Two-electron density-matrix bounds for trans-diazene (HNNH), (12e, 10o)

The model geometry is planar C2h, with these bond lengths in Å: N1–N2 1.23; N1–H1, N2–H2 1.04. Angle: H1–N1–N2 107°. Dihedral: H1–N1–N2–H2 180°. H is the Coulomb Hamiltonian of 12 electrons in the 10 natural orbitals of a ¹Ag CASSCF/cc-pVDZ solution, with 2 inner orbitals (1 ag, 1 bu) kept full. This finite model is defined by its integrals in double precision, and its lower bounds say nothing about the continuum.

Orbitals (C2h labels; main atomic weights):
1 (ag): mainly s; N 2s 86%, N 2p 10%
2 (bu): mixed; N 2s 51%, N 2p 48%
3 (ag): σ(N1–N2); N 2p 91%
4 (bu): mixed; N 2p 59%, H 1s 30%
5 (ag): σ(N–H); N 2p 59%, H 1s 40%
6 (au): π(N1–N2); N 2p 100%
7 (bg): π*(N1–N2); N 2p 99%
8 (bu): σ*(N–H, N–N); N 2p 61%, H 1s 36%
9 (ag): σ*(N–H); H 1s 48%, N 2p 38%
10 (bu): σ*(N–H, N–N); N 2s 36%, N 2p 30%, H 1s 30%

The determinant Φ with occupations |2222220000⟩ lies at −110.0046 hartree. E is H's lowest singlet eigenvalue, in millihartree (mEh) from there, and −E will be called the correlation energy. How closely does each positivity condition bound E, and what does it forbid?

Energy bounds are rounded outwards (lower ones down, upper ones up). The gaps and percentages that follow come from the printed numbers, and are rounded down where marked ≥.

⟨H⟩ is linear in the one- and two-electron density matrices (the moments), so its minimum under conditions that every state obeys is a lower bound, here certified in interval arithmetic. The minimizing moments are called the optimum. With annihilators a, occupations n = a†a and their total N, ⟨B†B⟩ ≥ 0 for any linear combination B of monomials aa (D), a†a† (Q) or a†a (G). For aaa (T1) or a†aa (T2), the three-electron terms cancel in ⟨B†B + BB†⟩ ≥ 0. The moments are spin-invariant, and obey the sum rules ⟨X(N − 12)⟩ = ⟨XS_z⟩ = 0 for X = 1 or a†a. So the 12 electrons form 21 singlet and 45 triplet pairs, and the 8 holes 10 and 18. The 803 distinct moments fill blocks of these sizes.
operators | Ag | Bg | Au | Bu
D, Q, spin 0 | 22 | 8 | 8 | 17
D, Q, spin 1 | 12 | 8 | 8 | 17
G, spin 0 | 34 | 16 | 16 | 34
G, spin 1 | 34 | 16 | 16 | 34
T1, spin 1/2 | 100 | 65 | 65 | 100
T1, spin 3/2 | 32 | 28 | 28 | 32
T2, spin 1/2 | 304 | 196 | 196 | 304
T2, spin 3/2 | 132 | 93 | 93 | 132

H couples Φ by V = 184 mEh to a function with occupations |2222202000⟩ that lies Δ = 786 above it, so those two alone reach about Δ/2 − √(V² + Δ²/4) = −41. Full CI (3,620 ¹Ag functions) gives a state Ψ with the leading weights |2222220000⟩ 0.921, |2222202000⟩ 0.029, |2212211001⟩ 0.0052, |2221120110⟩ 0.0050, |2212211100⟩ 0.0038, |2221120011⟩ 0.0035 and occupations 1.995, 1.995, 1.977, 1.977, 1.971, 1.922, 0.083, 0.027, 0.027, 0.026. Ψ proves E ≤ −144.813 and is numerically exact, so a lower bound's gap to that is its own slack. Among cheaper upper bounds, CISD (102 functions) gives −135.9, CISDT (479 functions) gives −136.8 and CISDTQ (1,449 functions) gives −144.60.

In the ladder, Pauli caps each spin orbital at one electron. An eigenvalue is the least value of a condition's mean square over B with coefficients of norm 1, and the last column has those below −10⁻⁵ of the next two conditions, at each optimum.
conditions | E ≥ | gap | gap over −E | seconds | eigenvalues
D | −14103 | 13958.187 | 9639% | 0.3 | Q −4.9, G −29
D+Pauli | −9895 | 9750.187 | 6733% | 0.3 | Q −1.0, G −8.6
DQ | −1447 | 1302.187 | 899% | 0.4 | G −2.4, T1 −0.43
DG | −198.0 | 53.187 | 37% | 0.5 | Q −0.097, T1 −0.089
DQG | −166.6 | 21.787 | 15% | 0.6 | T1 −0.0061, T2 −0.0094
DQG+T1 | −156.93 | 12.117 | 8.4% | 1.5 | T2 −0.0057
DQG+T2 | −145.529 | 0.716 | 0.49% | 14 | –
DQG+T1+T2 | −145.529 | 0.716 | 0.49% | 14 | –

D alone lets orbital 4 [mixed] hold 4.03 electrons, and Pauli closes 30% of the D gap.

The D+Pauli optimum violates Q, for example on orbitals 2, 4 [mixed]. For B = a†₂↑a†₄↑, B†B = (1−n₂↑)(1−n₄↑) = 1 − n₂↑ − n₄↑ + n₂↑n₄↑ has the rounded mean 0.000 in Ψ, but −0.886 in that optimum. In all, Q closes 87% of the D+Pauli gap. Imposing this inequality alone gives E ≥ −9808, or 1.0% of the gain from Q. All of Q on these 2 orbitals gives E ≥ −9779, or 1.4% of that gain.

The DQ optimum violates G, for example on orbitals 6 [π(N1–N2)] and 7 [π*(N1–N2)]. Take B₁ = a†₇↑a₆↓ and B₂ = a†₆↑a₇↓.
rounded mean of | Ψ | DQ
B₁†B₁ = n₆↓(1−n₇↑) = n₆↓ − n₆↓n₇↑ | 0.951 | 0.068
B₂†B₂ = (1−n₆↑)n₇↓ = n₇↓ − n₆↑n₇↓ | 0.031 | −0.049
B₁†B₂ = a†₆↓a₇↑a†₆↑a₇↓ = −a†₆↑a†₆↓a₇↓a₇↑ | 0.169 | 0.853
The last column's −0.049 for B₂ is already impossible, and the cross term makes it worse. For B = B₁ − B₂, ⟨B†B⟩ = 0.068 − 0.049 − 2×0.853 = −1.687, against 0.644 in Ψ. In all, G closes 98% of the DQ gap. Imposing this 2×2 block alone gives E ≥ −1433, or 1.1% of the gain from G. All of G on these 2 orbitals gives E ≥ −1415, or 2.5% of that gain.

The DG optimum violates Q, for example on orbitals 6 [π(N1–N2)] and 7 [π*(N1–N2)]. For B = a†₆↑a†₇↑, B†B = (1−n₆↑)(1−n₇↑) = 1 − n₆↑ − n₇↑ + n₆↑n₇↑ has the mean 0.001 in Ψ, but −0.016 in that optimum. In all, Q closes 59% of the DG gap. Imposing this inequality alone gives E ≥ −196.0, or 6.4% of the gain from Q. All of Q on these 2 orbitals gives E ≥ −195.6, or 7.6% of that gain.

The DQG optimum violates T1, for example on orbitals 4 [mixed], 5 [σ(N–H)] and 8, 10 [σ*(N–H, N–N)]. Take B₁ = a₁₀↓a₅↑a₄↑ and B₂ = a₈↓a₅↑a₄↑ (braces are anticommutators).
rounded mean of | Ψ | DQG
{B₁†, B₁} = n₄↑n₅↑n₁₀↓ + (1−n₄↑)(1−n₅↑)(1−n₁₀↓) = 1 − n₄↑ − n₅↑ − n₁₀↓ + n₄↑n₅↑ + n₄↑n₁₀↓ + n₅↑n₁₀↓ | 0.0072 | 0.0044
{B₂†, B₂} = n₄↑n₅↑n₈↓ + (1−n₄↑)(1−n₅↑)(1−n₈↓) | 0.0064 | 0.0032
{B₁†, B₂} = [n₄↑n₅↑ − (1−n₄↑)(1−n₅↑)]a†₁₀↓a₈↓ = −(1 − n₄↑ − n₅↑)a†₁₀↓a₈↓ | −0.0043 | −0.0050
In the last column the cross term's size exceeds the Cauchy–Schwarz limit √(0.0044×0.0032) = 0.0038. For B = B₁ + B₂, ⟨B†B + BB†⟩ = 0.0044 + 0.0032 − 2×0.0050 = −0.0024, against 0.0050 in Ψ. In all, T1 closes 44% of the DQG gap. Imposing this 2×2 block alone gains next to nothing. All of T1 on these 4 orbitals gains next to nothing.

The DQG optimum violates T2, for example on orbitals 3 [σ(N1–N2)], 5 [σ(N–H)], 6 [π(N1–N2)], 7 [π*(N1–N2)] and 8 [σ*(N–H, N–N)]. Take B₁ = a†₆↓a₅↑a₃↑ and B₂ = a†₇↓a₈↑a₅↑.
rounded mean of | Ψ | DQG
{B₁†, B₁} = n₃↑n₅↑(1−n₆↓) + (1−n₃↑)(1−n₅↑)n₆↓ = n₆↓ + n₃↑n₅↑ − n₃↑n₆↓ − n₅↑n₆↓ | 0.0335 | 0.0386
{B₂†, B₂} = n₅↑(1−n₇↓)n₈↑ + (1−n₅↑)n₇↓(1−n₈↑) | 0.0058 | 0.0005
{B₁†, B₂} = −[n₅↑ + (1−n₅↑)]a†₃↑a†₇↓a₈↑a₆↓ = −a†₃↑a†₇↓a₈↑a₆↓ | −0.0066 | −0.0086
In the last column the cross term's size exceeds the Cauchy–Schwarz limit √(0.0386×0.0005) = 0.0044. For B = B₁ + 3B₂, ⟨B†B + BB†⟩ = 0.0386 + 9×0.0005 − 6×0.0086 = −0.0085, against 0.0461 in Ψ. In all, T2 closes 97% of the DQG gap. Imposing this 2×2 block alone gains next to nothing. All of T2 on these 5 orbitals gives E ≥ −166.3, or 1.4% of the gain from T2.

The DQG+T1 optimum violates T2, for example on orbitals 2, 4 [mixed] and 6 [π(N1–N2)]. Take B₁ = a†₆↑a₄↑a₂↑ and B₂ = a†₂↓a₆↓a₂↑.
rounded mean of | Ψ | DQG+T1
{B₁†, B₁} = n₂↑n₄↑(1−n₆↑) + (1−n₂↑)(1−n₄↑)n₆↑ = n₆↑ + n₂↑n₄↑ − n₂↑n₆↑ − n₄↑n₆↑ | 0.03802 | 0.03909
{B₂†, B₂} = n₂↑(1−n₂↓)n₆↓ + (1−n₂↑)n₂↓(1−n₆↓) | 0.00063 | 0.00017
{B₁†, B₂} = −[n₂↑ + (1−n₂↑)]a†₂↓a†₄↑a₆↓a₆↑ = −a†₂↓a†₄↑a₆↓a₆↑ | −0.00177 | −0.00376
In the last column the cross term's size exceeds the Cauchy–Schwarz limit √(0.03909×0.00017) = 0.00258. For B = B₁ + 8B₂, ⟨B†B + BB†⟩ = 0.03909 + 64×0.00017 − 16×0.00376 = −0.01019, against 0.05002 in Ψ. In all, T2 closes 94% of the DQG+T1 gap. Imposing this 2×2 block alone gains next to nothing. All of T2 on these 3 orbitals gives E ≥ −156.90, or 0.3% of the gain from T2.

The optima's moments, here and above, are uncertified. In this selection, n with no arrow counts both spins, and S is an orbital's spin.
rounded mean of | Ψ | DQG+T1+T2 | DQG+T1 | DQG | DQ
n₁ | 1.995 | 1.995 | 1.991 | 1.989 | 1.543
n₂ | 1.995 | 1.995 | 1.991 | 1.989 | 1.352
n₃ | 1.977 | 1.976 | 1.970 | 1.970 | 1.381
n₄ | 1.977 | 1.976 | 1.976 | 1.973 | 1.626
n₅ | 1.971 | 1.971 | 1.966 | 1.965 | 1.406
n₆ | 1.922 | 1.922 | 1.917 | 1.912 | 1.240
n₇ | 0.083 | 0.084 | 0.097 | 0.110 | 1.006
n₈ | 0.027 | 0.027 | 0.031 | 0.032 | 0.832
n₉ | 0.027 | 0.027 | 0.030 | 0.031 | 0.841
n₁₀ | 0.026 | 0.026 | 0.030 | 0.029 | 0.773
a†₇↑a†₇↓a₆↓a₆↑ | −0.169 | −0.169 | −0.173 | −0.175 | −0.853
a†₉↑a†₉↓a₅↓a₅↑ | −0.051 | −0.051 | −0.053 | −0.062 | −0.057
a†₈↑a†₈↓a₅↓a₅↑ | −0.048 | −0.048 | −0.055 | −0.059 | 0.001
S₆·S₇ | −0.009 | −0.009 | −0.009 | −0.010 | 0.643
S₄·S₅ | −0.006 | −0.006 | −0.005 | −0.005 | 0.022

So −145.529 ≤ E ≤ −144.813. CISD provably holds at least 135.9/166.6 ≥ 81.5% of the correlation energy by DQG, and 135.9/145.529 ≥ 93.3% by DQG+T1+T2.